Two-electron density-matrix bounds for H₃SiBO with B–Si at 2.9 Å, (8e, 8o)

The model geometry is C3v, with these bond lengths in Å: B–O 1.20; B–Si 1.99; each Si–H 1.49. Angles: O–B–Si 180°, H1–Si–B 109°. From there B–Si is set to 2.9 Å, the pieces moving rigidly. H is the Coulomb Hamiltonian of 8 electrons in the 8 natural orbitals of a ¹A′ CASSCF/def2-SVP solution, with 11 inner orbitals (9 a′, 2 a″) kept full. This finite model is defined by its integrals in double precision, and its lower bounds say nothing about the continuum.

Orbitals (Cs labels; main atomic weights):
1 (a′): σ(B–O); O 2p 71%, B 2s 13%
2 (a′), 3 (a″): π(B–O); O 2p 75%, B 2p 24%
4 (a′): σ(B–Si); Si 3p 33%, B 2s 32%, B 2p 27%
5 (a′): σ*(B–Si); Si 3p 42%, B 2s 30%
6 (a′), 7 (a″): π*(B–O); B 2p 65%, O 2p 22%, non-valence 13%
8 (a′): σ*(B–O); B 2p 31%, B 2s 16%, O 2s 14%, non-valence 27%

The determinant Φ with occupations |22220000⟩ lies at −390.0068 hartree. E is H's lowest singlet eigenvalue, in millihartree (mEh) from there, and −E will be called the correlation energy. How closely does each positivity condition bound E, and what does it forbid?

Energy bounds are rounded outwards (lower ones down, upper ones up). The gaps and percentages that follow come from the printed numbers, and are rounded down where marked ≥.

⟨H⟩ is linear in the one- and two-electron density matrices (the moments), so its minimum under conditions that every state obeys is a lower bound, here certified in interval arithmetic. The minimizing moments are called the optimum. With annihilators a, occupations n = a†a and their total N, ⟨B†B⟩ ≥ 0 for any linear combination B of monomials aa (D), a†a† (Q) or a†a (G). For aaa (T1) or a†aa (T2), the three-electron terms cancel in ⟨B†B + BB†⟩ ≥ 0. The moments are spin-invariant, and obey the sum rules ⟨X(N − 8)⟩ = ⟨XS_z⟩ = 0 for X = 1 or a†a. So the 8 electrons form 10 singlet and 18 triplet pairs, as do the 8 holes. The 616 distinct moments fill blocks of these sizes.
operators | A′ | A″
D, Q, spin 0 | 24 | 12
D, Q, spin 1 | 16 | 12
G, spin 0 | 40 | 24
G, spin 1 | 40 | 24
T1, spin 1/2 | 94 | 74
T1, spin 3/2 | 26 | 30
T2, spin 1/2 | 288 | 224
T2, spin 3/2 | 120 | 104

H couples Φ by V = 119 mEh to a function with occupations |22202000⟩ that lies Δ = 475 above it, so those two alone reach about Δ/2 − √(V² + Δ²/4) = −28. Full CI (924 ¹A′ functions) gives a state Ψ with the leading weights |22220000⟩ 0.896, |22202000⟩ 0.050, |21120110⟩ 0.013, |20220200⟩ 0.0089, |22020020⟩ 0.0089, |11220101⟩ 0.0050 and occupations 1.980, 1.957, 1.957, 1.890, 0.111, 0.044, 0.044, 0.019. Ψ proves E ≤ −148.818 and is numerically exact, so a lower bound's gap to that is its own slack. Among cheaper upper bounds, CISD (87 functions) gives −135.7, CISDT (299 functions) gives −136.9 and CISDTQ (625 functions) gives −148.22.

In the ladder, Pauli caps each spin orbital at one electron. An eigenvalue is the least value of a condition's mean square over B with coefficients of norm 1, and the last column has those below −10⁻⁵ of the next two conditions, at each optimum.
conditions | E ≥ | gap | gap over −E | seconds | eigenvalues
D | −4696 | 4547.182 | 3056% | 0.1 | Q −3.0, G −12
D+Pauli | −3775 | 3626.182 | 2437% | 0.1 | Q −1.0, G −6.0
DQ | −916 | 767.182 | 516% | 0.2 | G −1.5, T1 −0.45
DG | −164.89 | 16.072 | 11% | 0.3 | Q −0.045, T1 −0.041
DQG | −160.28 | 11.462 | 7.7% | 0.3 | T1 −0.0096, T2 −0.013
DQG+T1 | −153.42 | 4.602 | 3.1% | 0.8 | T2 −0.0025
DQG+T2 | −149.506 | 0.688 | 0.46% | 6.1 | T1 −0.00003
DQG+T1+T2 | −149.502 | 0.684 | 0.46% | 7.2 | –

D alone lets orbital 4 [σ(B–Si)] hold 3.97 electrons, and Pauli closes 20% of the D gap.

The D+Pauli optimum violates Q, for example on orbitals 4 [σ(B–Si)] and 5 [σ*(B–Si)]. For B = a†₄↑a†₅↓, B†B = (1−n₄↑)(1−n₅↓) = 1 − n₄↑ − n₅↓ + n₄↑n₅↓ has the mean 0.001 in Ψ, but −0.929 in that optimum. In all, Q closes 79% of the D+Pauli gap. Imposing this inequality alone gives E ≥ −3090, or 24% of the gain from Q. All of Q on these 2 orbitals gives E ≥ −2937, or 29% of that gain.

The DQ optimum violates G, for example on orbitals 1 [σ(B–O)] and 4 [σ(B–Si)]. For B = a†₁↑a₄↓, B†B = (1−n₁↑)n₄↓ = n₄↓ − n₁↑n₄↓ has the mean 0.009 in Ψ, but −0.152 in that optimum. In all, G closes 99% of the DQ gap. Imposing this inequality alone gains next to nothing. All of G on these 2 orbitals gives E ≥ −914, or 0.3% of the gain from G.

The DG optimum violates Q, for example on orbitals 2 [π(B–O)] and 6 [π*(B–O)]. Take B₁ = a†₆↑a†₆↓ and B₂ = a†₂↑a†₂↓.
rounded mean of | Ψ | DG
B₁†B₁ = (1−n₆↑)(1−n₆↓) = 1 − n₆↑ − n₆↓ + n₆↑n₆↓ | 0.967 | 0.968
B₂†B₂ = (1−n₂↑)(1−n₂↓) = 1 − n₂↑ − n₂↓ + n₂↑n₂↓ | 0.011 | 0.008
B₁†B₂ = a₆↓a₆↑a†₂↑a†₂↓ = a†₂↑a†₂↓a₆↓a₆↑ | −0.099 | −0.114
In the last column the cross term's size exceeds the Cauchy–Schwarz limit √(0.968×0.008) = 0.088. For B = B₁ + 6B₂, ⟨B†B⟩ = 0.968 + 36×0.008 − 12×0.114 = −0.112, against 0.175 in Ψ. In all, Q closes 29% of the DG gap. Imposing this 2×2 block alone gives E ≥ −164.61, or 6.1% of the gain from Q. All of Q on these 2 orbitals gives E ≥ −164.60, or 6.3% of that gain.

The DQG optimum violates T1, for example on orbitals 2 [π(B–O)], 4 [σ(B–Si)], 5 [σ*(B–Si)] and 6 [π*(B–O)]. Take B₁ = a₅↓a₅↑a₂↑ and B₂ = a₆↓a₅↑a₄↑ (braces are anticommutators).
rounded mean of | Ψ | DQG
{B₁†, B₁} = n₂↑n₅↑n₅↓ + (1−n₂↑)(1−n₅↑)(1−n₅↓) = 1 − n₂↑ − n₅↑ − n₅↓ + n₂↑n₅↑ + n₂↑n₅↓ + n₅↑n₅↓ | 0.0709 | 0.0666
{B₂†, B₂} = n₄↑n₅↑n₆↓ + (1−n₄↑)(1−n₅↑)(1−n₆↓) | 0.0023 | −0.0006
{B₁†, B₂} = [n₅↑ + (1−n₅↑)]a†₂↑a†₅↓a₆↓a₄↑ = a†₂↑a†₅↓a₆↓a₄↑ | 0.0064 | 0.0136
The last column's −0.0006 for B₂ is already impossible, and the cross term makes it worse. For B = B₁ − 3B₂, ⟨B†B + BB†⟩ = 0.0666 − 9×0.0006 − 6×0.0136 = −0.0204, against 0.0532 in Ψ. In all, T1 closes 60% of the DQG gap. Imposing this 2×2 block alone gives E ≥ −160.12, or 2.3% of the gain from T1. All of T1 on these 4 orbitals gives E ≥ −159.52, or 11% of that gain.

The DQG optimum violates T2, for example on orbitals 2 [π(B–O)], 4 [σ(B–Si)], 5 [σ*(B–Si)] and 6 [π*(B–O)]. Take B₁ = a†₄↓a₅↓a₂↑ and B₂ = a†₄↓a₆↓a₄↑.
rounded mean of | Ψ | DQG
{B₁†, B₁} = n₂↑(1−n₄↓)n₅↓ + (1−n₂↑)n₄↓(1−n₅↓) = n₄↓ − n₂↑n₄↓ + n₂↑n₅↓ − n₄↓n₅↓ | 0.0715 | 0.0674
{B₂†, B₂} = n₄↑(1−n₄↓)n₆↓ + (1−n₄↑)n₄↓(1−n₆↓) | 0.0021 | −0.0003
{B₁†, B₂} = [(1−n₄↓) + n₄↓]a†₂↑a†₅↓a₆↓a₄↑ = a†₂↑a†₅↓a₆↓a₄↑ | 0.0064 | 0.0136
The last column's −0.0003 for B₂ is already impossible, and the cross term makes it worse. For B = B₁ − 4B₂, ⟨B†B + BB†⟩ = 0.0674 − 16×0.0003 − 8×0.0136 = −0.0462, against 0.0539 in Ψ. In all, T2 closes 94% of the DQG gap. Imposing this 2×2 block alone gives E ≥ −160.18, or 0.9% of the gain from T2. All of T2 on these 4 orbitals gives E ≥ −159.46, or 7.6% of that gain.

The DQG+T1 optimum violates T2, for example on orbitals 1 [σ(B–O)], 2, 3 [π(B–O)], 4 [σ(B–Si)], 5 [σ*(B–Si)] and 6 [π*(B–O)]. Take B₁ = a†₅↓a₆↑a₄↑, B₂ = a†₃↓a₃↑a₂↑, B₃ = a†₁↓a₂↑a₁↑ and B₄ = a†₆↓a₆↑a₂↑, with {B₁†, B₂} = {B₁†, B₃} = 0.
rounded mean of | Ψ | DQG+T1
{B₁†, B₁} = n₄↑(1−n₅↓)n₆↑ + (1−n₄↑)n₅↓(1−n₆↑) = n₅↓ − n₄↑n₅↓ + n₄↑n₆↑ − n₅↓n₆↑ | 0.07138 | 0.07120
{B₂†, B₂} = n₂↑n₃↑(1−n₃↓) + (1−n₂↑)(1−n₃↑)n₃↓ | 0.00839 | 0.00885
{B₃†, B₃} = n₁↑(1−n₁↓)n₂↑ + (1−n₁↑)n₁↓(1−n₂↑) | 0.00521 | 0.00463
{B₄†, B₄} = n₂↑n₆↑(1−n₆↓) + (1−n₂↑)(1−n₆↑)n₆↓ | 0.00227 | 0.00256
{B₁†, B₄} = −[n₆↑ + (1−n₆↑)]a†₄↑a†₆↓a₅↓a₂↑ = −a†₄↑a†₆↓a₅↓a₂↑ | −0.00642 | −0.00822
{B₂†, B₃} = −[n₂↑ + (1−n₂↑)]a†₁↓a†₃↑a₃↓a₁↑ = −a†₁↓a†₃↑a₃↓a₁↑ | 0.00179 | 0.00230
{B₂†, B₄} = [n₂↑ + (1−n₂↑)]a†₃↑a†₆↓a₆↑a₃↓ = a†₃↑a†₆↓a₆↑a₃↓ | 0.00184 | 0.00233
{B₃†, B₄} = −[n₂↑ + (1−n₂↑)]a†₁↑a†₆↓a₆↑a₁↓ = −a†₁↑a†₆↓a₆↑a₁↓ | −0.00105 | −0.00150
For B = B₁ − 3B₂ + 4B₃ + 8B₄, the last column gives ⟨B†B + BB†⟩ = 0.07120 + 9×0.00885 + 16×0.00463 + 64×0.00256 − 16×0.00822 − 24×0.00230 − 48×0.00233 − 64×0.00150 = −0.00579, against 0.07433 in Ψ. In all, T2 closes 85% of the DQG+T1 gap. Imposing this 4×4 block alone gains next to nothing. All of T2 on these 6 orbitals gains next to nothing.

The optima's moments, here and above, are uncertified. In this selection, n with no arrow counts both spins, and S is an orbital's spin.
rounded mean of | Ψ | DQG+T1+T2 | DQG+T1 | DQG | DQ
n₁ | 1.980 | 1.979 | 1.978 | 1.977 | 1.588
n₂, n₃ | 1.957 | 1.956 | 1.952 | 1.948 | 1.586
n₄ | 1.890 | 1.890 | 1.887 | 1.883 | 1.099
n₅ | 0.111 | 0.111 | 0.117 | 0.122 | 0.959
n₆, n₇ | 0.044 | 0.045 | 0.047 | 0.051 | 0.414
n₈ | 0.019 | 0.019 | 0.020 | 0.021 | 0.354
a†₅↑a†₅↓a₄↓a₄↑ | −0.222 | −0.222 | −0.223 | −0.225 | −0.021
a†₆↑a†₆↓a₂↓a₂↑ | −0.099 | −0.099 | −0.103 | −0.104 | −0.259
a†₈↑a†₈↓a₁↓a₁↑ | −0.048 | −0.048 | −0.053 | −0.054 | −0.120
S₂·S₆ | −0.013 | −0.013 | −0.014 | −0.013 | −0.072
S₁·S₈ | −0.007 | −0.007 | −0.007 | −0.007 | −0.029

So −149.502 ≤ E ≤ −148.818. CISD provably holds at least 135.7/160.28 ≥ 84.6% of the correlation energy by DQG, and 135.7/149.502 ≥ 90.7% by DQG+T1+T2.